Frustrated array of π junctions at offset charge 1/2 on the lattice of corner-sharing octahedra: moment bootstrap

On the infinite lattice of corner-sharing octahedra (the anion sites of a cubic perovskite), each site has a phase θ and an integer charge n = −i∂/∂θ. A site has 8 neighbours. With ν = n − 1/2 and θ_ij = θ_i − θ_j,
H = ½ Σ ν_i² + 0.1 Σ_⟨ij⟩ cos θ_ij.
Bound the ground-state energy per site, e.

Bounds and proved ranges are rounded outwards (lower ends down, upper ends up). Gaps come from the rounded bounds.

A first lower bound is an uncertainty relation. Let C + iS = −0.1 Σ_j exp i(θ − θ_j) around a site, so that C² + S² ≤ 0.64. For A = ν − i(0.6)S, A†A ≥ 0 reads ν² ≥ 0.6C − 0.36S². A site's energy is at least ½ν² − ½C ≥ 0.18C² − 0.2C − 0.1152, so e ≥ −0.171. Using instead ν² ≥ 1/4 and C ≤ 0.8 gives −0.275.

Trial states give the upper bounds 0.0643 from a mean-field product with ⟨n⟩ = 0.50 and |⟨exp iθ⟩| = 0.60; 0.0626 from a product of clusters of 4 sites.

The bootstrap works with the moments of a large periodic lattice's ground state, which stays a ground state when averaged over the space group, complex conjugation, the global phase and (θ, ν) → (−θ, −ν). Let 1 be a neighbour of site 0, with a prime for another such neighbour, and average over the choices. Products are Weyl-ordered. Then
e = ½⟨ν²⟩ + 0.4⟨cos(θ₀ − θ₁)⟩.
Minimizing this under constraints that the ground state obeys gives a lower bound. For any operators O, the matrix ⟨O†O′⟩ is positive (positivity), and ⟨[H, O]⟩ = 0 (stationarity). As no O can lower the energy, the matrix G(O, O′) = ½⟨O†[H, O′] + O′†[H, O]⟩ is positive too (stability). For example,
⟨[H, ν₀ exp i(θ₀ − θ₁)]⟩ = 0.05 + 0.35⟨cos(θ₁ − θ₁′)⟩ − ⟨ν₀ν₁ cos(θ₀ − θ₁)⟩ + ⟨ν₀² cos(θ₀ − θ₁)⟩ − 0.05⟨cos(2θ₀ − 2θ₁)⟩ − 0.35⟨cos(2θ₀ − θ₁ − θ₁′)⟩ = 0
G(ν, ν) = −0.4⟨cos(θ₀ − θ₁)⟩
G(exp(iθ), exp(iθ)) = 1/2
G(ν exp(iθ), ν exp(iθ)) = 1/8 + (3/2)⟨ν²⟩ − 0.4⟨cos(θ₀ − θ₁)⟩
G(exp(iθ), ν exp(iθ)) = 1/4 + ⟨ν²⟩

The first rung is positivity for the operators 1, ν₀, and ν_j and exp ±iθ_0j for the 8 neighbours j of site 0. Later rungs add stationarity and stability, which grow with the moments in use, and these groups of operators (not counting any that the first rung has):
phases (9 operators): exp iθ within one step
doubles (16 operators): exp 2iθ_ij on bonds at site 0
kicks (50 operators): exp iθ_i times 1, ν_i, ν_j or exp iθ_ij on the same bonds
currents (32 operators): ν_i exp ±iθ_ij there
integers: ⟨O†N(N − 1)O′⟩ is positive for phase factors O, as N = n₀ or n₀ + n_j is a whole number
Each dual certificate is checked in interval arithmetic. Its residual is controlled by a priori bounds from ⟨ν²⟩ ≤ 1.1, which holds because e is at most the energy of n = 0.

Each row keeps the earlier constraints. Where there was a choice, the first column shows the gap that each candidate would leave, and the best was taken. Gaps to 0.0626 are relative to the best trial state's gain over the state n = 0, which is 1/8 − 0.0626 = 0.0624.
gap if added | added | moments | largest matrix | e ≥ | gap | seconds (other candidates excluded)
– | first rung | 17 | 26 | −0.0668 | 207% | 0.01
phases 207%, doubles 207%, kicks 150%, currents 150%, integers 136%, stationarity 207%, stability 207% | integers | 118 | 26 | −0.0223 | 136% | 0.04
phases 136%, doubles 136%, kicks 73%, currents 82%, stationarity 136%, stability 136% | kicks | 140 | 50 | 0.0171 | 73% | 0.07
phases 73%, doubles 73%, currents 68%, stationarity 69%, stability 72% | currents | 145 | 58 | 0.0203 | 68% | 0.1
phases 68%, doubles 68%, stationarity 67%, stability 63% | stability | 339 | 58 | 0.0234 | 63% | 0.7
phases 63%, doubles 63%, stationarity 58% | stationarity | 339 | 58 | 0.0264 | 58% | 0.6
phases 58%, doubles 58% | doubles | 433 | 74 | 0.0266 | 58% | 1
– | phases | 433 | 74 | 0.0266 | 58% | 1
The last rung has 43 stationarity equations. Its gap is 145% without integers, 66% without stability, 63% without currents, 63% without stationarity, 60% without kicks and still 58% without doubles or without phases.

Some optimal moments of the first and last rungs follow. They are uncertified, and quantities at an optimum use their unrounded values. Extremizing a moment on the last rung, with the energy held below the best trial state's, proves a range for it. A dash marks a first-rung moment that isn't in e.
moment | first rung | last rung | proved range
⟨ν²⟩ | 0.07 | 0.26 | 0.25 to 0.36
⟨cos(θ₀ − θ₁)⟩ | −0.26 | −0.26 | −0.30 to −0.15
⟨ν₀ν₁⟩ | – | −0.03 | −0.13 to 0.18
⟨cos(2θ₀ − 2θ₁)⟩ | – | 0.02 | −0.10 to 0.12
At the last optimum, G(exp(iθ), ν exp(iθ))² ≤ G(exp(iθ), exp(iθ)) G(ν exp(iθ), ν exp(iθ)) reads 0.515² ≤ 0.500 × 0.628. In all, 0.0266 ≤ e ≤ 0.0626.

With integers, kicks, currents, stability and stationarity added, at other Josephson couplings:
factor | e ≥ | trial state's e | ⟨ν²⟩
1/4 | 0.1028 | 0.1116 | 0.250 to 0.272
1/2 | 0.078 | 0.097 | 0.250 to 0.299
2 | −0.092 | −0.021 | 0.25 to 0.49
4 | −0.35 | −0.24 | 0.29 to 0.65